14 free fermions in a polyomino of 14 squares

· A · · ·
· B C D E
F G H I J
K L M N ·

A to N are unit squares. Spinless fermions fill the lowest 14 levels λₙ of the continuum −∇² in their union, which has hard walls. Bound each level and the total energy. How evenly do they spread?

Bounds are rounded outwards (lower ones down, upper ones up). Gaps and percentages come from the printed bounds.

With area 14, the Li–Yau bound on the sum is 2π×14²/14 ≥ 87.96. Cutting the region into rectangles, and freeing each side that isn't entirely wall, lowers every level. A rectangle's levels are π² times the sum of (half-waves/length)² along x and y:

piece | size | hard on | levels/π²
A | 1×1 | left, right, top | 1 + (1/2)² = 5/4; too high: 1 + (3/2)² = 13/4
B | 1×1 | left | (1/2)² + 0 = 1/4; (1/2)² + 1 = 5/4; too high: (3/2)² + 0 = 9/4
CDHIMN | 2×3 | bottom, top | 0 + (1/3)² = 1/9; (1/2)² + (1/3)² = 13/36; 0 + (2/3)² = 4/9; (1/2)² + (2/3)² = 25/36; 0 + 1 = 1; 1 + (1/3)² = 10/9; (1/2)² + 1 = 5/4; too high: 1 + (2/3)² = 13/9
EJ | 1×2 | right, bottom, top | (1/2)² + (1/2)² = 1/2; (1/2)² + 1 = 5/4; too high: (1/2)² + (3/2)² = 5/2
FGKL | 2×2 | left, bottom | (1/4)² + (1/4)² = 1/8; (1/4)² + (3/4)² = 5/8; (3/4)² + (1/4)² = 5/8; (3/4)² + (3/4)² = 9/8; too high: (1/4)² + (5/4)² = 13/8

Hard partitions raise every level:

piece | size | levels/π²
A | 1×1 | 1 + 1 = 2; too high: 1 + 2² = 5
BCDGHILMN | 3×3 | (1/3)² + (1/3)² = 2/9; (1/3)² + (2/3)² = 5/9; (2/3)² + (1/3)² = 5/9; (2/3)² + (2/3)² = 8/9; (1/3)² + 1 = 10/9; 1 + (1/3)² = 10/9; (2/3)² + 1 = 13/9; 1 + (2/3)² = 13/9; (1/3)² + (4/3)² = 17/9; (4/3)² + (1/3)² = 17/9; 1 + 1 = 2; too high: (2/3)² + (4/3)² = 20/9
EJ, FK | 1×2 | 1 + (1/2)² = 5/4; 1 + 1 = 2; too high: 1 + (3/2)² = 13/4

Crouzeix–Raviart levels μₙ on triangles of diameter at most h give 1/λₙ ≤ 1/μₙ + (0.1893h)² (Liu). This proves λ₁₈ ≥ 20.3, which lets the Lehmann–Goerisch method turn 17 piecewise polynomial Ritz functions into lower bounds. Level by level, there are four lower bounds and two upper ones:

n | ≥ cut | ≥ enclosing 5×4 box | ≥ Liu | ≥ Lehmann | ≤ Ritz | ≤ partitioned
1 | 1.09 | 1.01 | 1.75 | 1.76858 | 1.76859 | 2.20
2 | 1.23 | 2.19 | 3.43 | 3.45435 | 3.45437 | 5.49
3 | 2.46 | 2.86 | 5.13 | 5.16882 | 5.16884 | 5.49
4 | 3.56 | 4.04 | 5.26 | 5.29192 | 5.29194 | 8.78
5 | 4.38 | 4.16 | 7.68 | 7.74437 | 7.74438 | 10.97
6 | 4.93 | 5.94 | 8.12 | 8.22674 | 8.22677 | 10.97
7 | 6.16 | 6.02 | 9.84 | 9.96063 | 9.96069 | 12.34
8 | 6.16 | 6.93 | 11.04 | 11.15690 | 11.15695 | 12.34
9 | 6.85 | 7.13 | 11.21 | 11.35003 | 11.35010 | 14.26
10 | 9.86 | 8.78 | 12.45 | 12.61142 | 12.61149 | 14.26
11 | 10.96 | 9.10 | 13.58 | 13.75699 | 13.75707 | 18.65
12 | 11.10 | 10.26 | 14.65 | 14.85568 | 14.85585 | 18.65
13 | 12.33 | 10.48 | 15.72 | 15.97643 | 15.97668 | 19.74
14 | 12.33 | 11.44 | 16.72 | 16.98787 | 16.98837 | 19.74

Below, bracketing sums the cut and partitioned columns, and the finer Liu row and the last row sum theirs. The other rows are separate runs. Rows with a polynomial degree use Lehmann–Goerisch and Ritz, on meshes that are plain or graded towards the re-entrant corners. Liu's totals are compared with the last upper bound.

method | size | total ≥ | total ≤ | gap/upper | time
bracketing | 5 and 4 pieces | 93 | 174 | 47% | –
Liu, h = 0.50 | 318 edges | 117.0 | – | 15% | 60 ms
Liu, h = 0.13 | 5304 edges | 136.5 | – | 1.3% | 0.8 s
degree 2 | 95 functions | no bound, as Ritz value 17 is 23.44 | 144.7 | – | 8 ms
degree 3 | 226 functions | 136.5 | 138.9 | 1.7% | 40 ms
degree 3, graded | 532 functions | 137.59 | 138.60 | 0.73% | 70 ms
degree 5, graded | 2396 functions | 138.3107 | 138.3121 | 0.0010% | 0.2 s

A uniform gas would have 1.00 particles per unit area. The trial determinant has these densities, uncertified:

   · 0.64    ·    ·    ·
   · 1.05 1.03 1.03 0.83
0.86 1.35 1.35 1.32 0.86
0.83 1.03 1.03 0.79    ·